Seven strictly correlated electrons in a harmonic dot

In the continuous plane, seven electrons have the angle-averaged density ρ of oscillator orbitals of unit length. By radial nodes and angular momentum, the occupations are 2 in (0, 0), 4 in (0, 1) and 1 in (0, 2). Pairs at distance d repel with w = 1/√(d² + 1). V is the least mean repulsion of any plan, a joint distribution of the 7 positions with density ρ.

Bounds on V are rounded outwards (lower ones down, upper ones up), and percentages come from the printed numbers.

A first bound uses only ∫r²ρ = 2·1 + 4·2 + 1·3 = 13. As Σ_{i<j} d² = 7Σ|r_i|² − |Σr_i|², the mean d² of the 21 pairs is at most (1/3)·13 ≈ 4.33, and since w is falling and convex in d², V is at least 21 times w at that d²: V ≥ 9.0.

Upper bounds. The mean number N(r) within r is 1, 2, … at r = 0.660, 0.914, 1.12, 1.32, 1.55, 1.84. Cut ρ into 1400 thin annuli of equal weight, deal them into 200 equally likely configurations, optimize each one's angles and rotate it at random. Placing electrons at N(r) = t, 1 + t, 2 + t, … for 0 < t < 1 gives V ≤ 10.2635, the zigzag t, 2 − t, 2 + t, 4 − t, 4 + t, … gives 10.2422, and annealing the deal gives 10.2396 (3 s).

Lower bounds. Suppose w ≥ g = u(r) + u(r′) + Σ_{l≤L} K_l(r, r′) cos lθ at all radii and mutual angles θ, where each kernel K_l is positive semidefinite. Summed over all pairs and self-pairs, its term is a sum of squared multipole moments, which average at least those of ρ (zero for l > 0). So V ≥ 6∫ρu + ½∬ρρK₀ − ½Σ∫ρK_l(r, r). A semidefinite program finds g in 18 radial splines, and interval arithmetic checks it everywhere, lowering it slightly where needed. Gaps to the best plan are relative to its repulsion:
L | unknowns | V ≥ | gap | time | g at r = r′ = 1.2
0 | 171 | 8.2189 | 20% | 5 s | 0.385
1 | 342 | 9.8170 | 4.1% | 6 s | 0.505 + 0.155 cos θ
2 | 513 | 10.1626 | 0.75% | 6 s | 0.549 + 0.209 cos θ + 0.044 cos 2θ
3 | 684 | 10.2294 | 0.10% | 8 s | 0.568 + 0.235 cos θ + 0.064 cos 2θ + 0.013 cos 3θ
4 | 855 | 10.2355 | 0.040% | 8 s | 0.574 + 0.245 cos θ + 0.072 cos 2θ + 0.019 cos 3θ + 0.003 cos 4θ
6 | 1197 | 10.2357 | 0.038% | 11 s | 0.574 + 0.245 cos θ + 0.072 cos 2θ + 0.019 cos 3θ + 0.003 cos 4θ
Terms of g under 0.0005 in size are left out.

So 10.2357 ≤ V ≤ 10.2396. What follows is uncertified.

The bound's derivative approximates the Kantorovich potential v = δV/δρ; a trap −v would balance the repulsion. The last three columns are averages over the best plan, for an electron at r and for the count within r:
r | N(r) | ρ | v − v(2.3) | outward force | distance to nearest neighbour | count's variance
0.31 | 0.20 | 0.69 | 1.54 | 0.27 | 1.1 | 0.16
0.52 | 0.60 | 0.76 | 1.46 | 0.43 | 1.2 | 0.24
0.73 | 1.24 | 0.80 | 1.35 | 0.61 | 1.1 | 0.18
0.89 | 1.89 | 0.79 | 1.24 | 0.76 | 1.2 | 0.11
1 | 2.40 | 0.76 | 1.15 | 0.84 | 1.2 | 0.29
1.2 | 3.39 | 0.66 | 0.971 | 0.94 | 1.1 | 0.24
1.3 | 3.89 | 0.60 | 0.877 | 0.96 | 1.1 | 0.10
1.4 | 4.36 | 0.53 | 0.781 | 0.96 | 1.2 | 0.24
1.6 | 5.22 | 0.38 | 0.590 | 0.94 | 1.3 | 0.40
1.8 | 5.89 | 0.25 | 0.407 | 0.89 | 1.4 | 0.42
2 | 6.36 | 0.15 | 0.235 | 0.83 | 1.5 | 0.23
2.3 | 6.76 | 0.060 | 0 | 0.74 | 1.7 | 0.18

How closely the rounded series for g follow w at r = r′ = 1.2:
θ | w | L = 1 | L = 2 | L = 4 | L = 6
15° | 0.954 | 0.655 | 0.789 | 0.888 | 0.888
30° | 0.849 | 0.639 | 0.752 | 0.821 | 0.821
45° | 0.737 | 0.615 | 0.697 | 0.731 | 0.731
60° | 0.640 | 0.583 | 0.632 | 0.640 | 0.640
75° | 0.565 | 0.545 | 0.565 | 0.563 | 0.563
90° | 0.508 | 0.505 | 0.505 | 0.505 | 0.505
105° | 0.465 | 0.465 | 0.457 | 0.463 | 0.463
120° | 0.434 | 0.428 | 0.423 | 0.433 | 0.433
150° | 0.396 | 0.371 | 0.390 | 0.396 | 0.396
180° | 0.385 | 0.350 | 0.384 | 0.385 | 0.385

Each program's dual is a relaxed pair distribution. In any plan 7 + 2⟨Σ_{i<j} cos lθ⟩ is a mean square, but these distributions need to keep it nonnegative only for l ≤ L:
l | L = 1 | L = 2 | L = 4 | L = 6 | plan
1 | 0.3 | 0.2 | 0.1 | 0.1 | 0.1
2 | −29 | 0.9 | 1.4 | 1.5 | 1.6
3 | 24 | −25 | 0.5 | 0.5 | 0.4
4 | 35 | 30 | 1.2 | 1.2 | 1.5
5 | −17 | 10 | 9 | 11 | 12
6 | −7 | 21 | 18 | 17 | 10

Some of the plan's configurations, as radii and angles from the outermost, with their repulsion before rounding:
1.7 at 0°, 1.7 at 126°, 1.6 at 254°, 1.1 at 192°, 1.1 at 61°, 0.88 at 309°, 0.22 at 130°: repulsion 10.4
2.4 at 0°, 1.5 at 163°, 1.4 at 240°, 1.3 at 95°, 1.0 at 304°, 0.82 at 32°, 0.38 at 191°: repulsion 10.2
2.1 at 0°, 1.8 at 176°, 1.4 at 252°, 1.3 at 105°, 0.90 at 312°, 0.87 at 45°, 0.48 at 185°: repulsion 10.2
2.0 at 0°, 1.8 at 128°, 1.4 at 220°, 1.2 at 284°, 1.1 at 67°, 0.71 at 167°, 0.56 at 347°: repulsion 10.3
2.1 at 0°, 1.8 at 127°, 1.4 at 217°, 1.2 at 280°, 1.0 at 65°, 0.67 at 164°, 0.63 at 344°: repulsion 10.2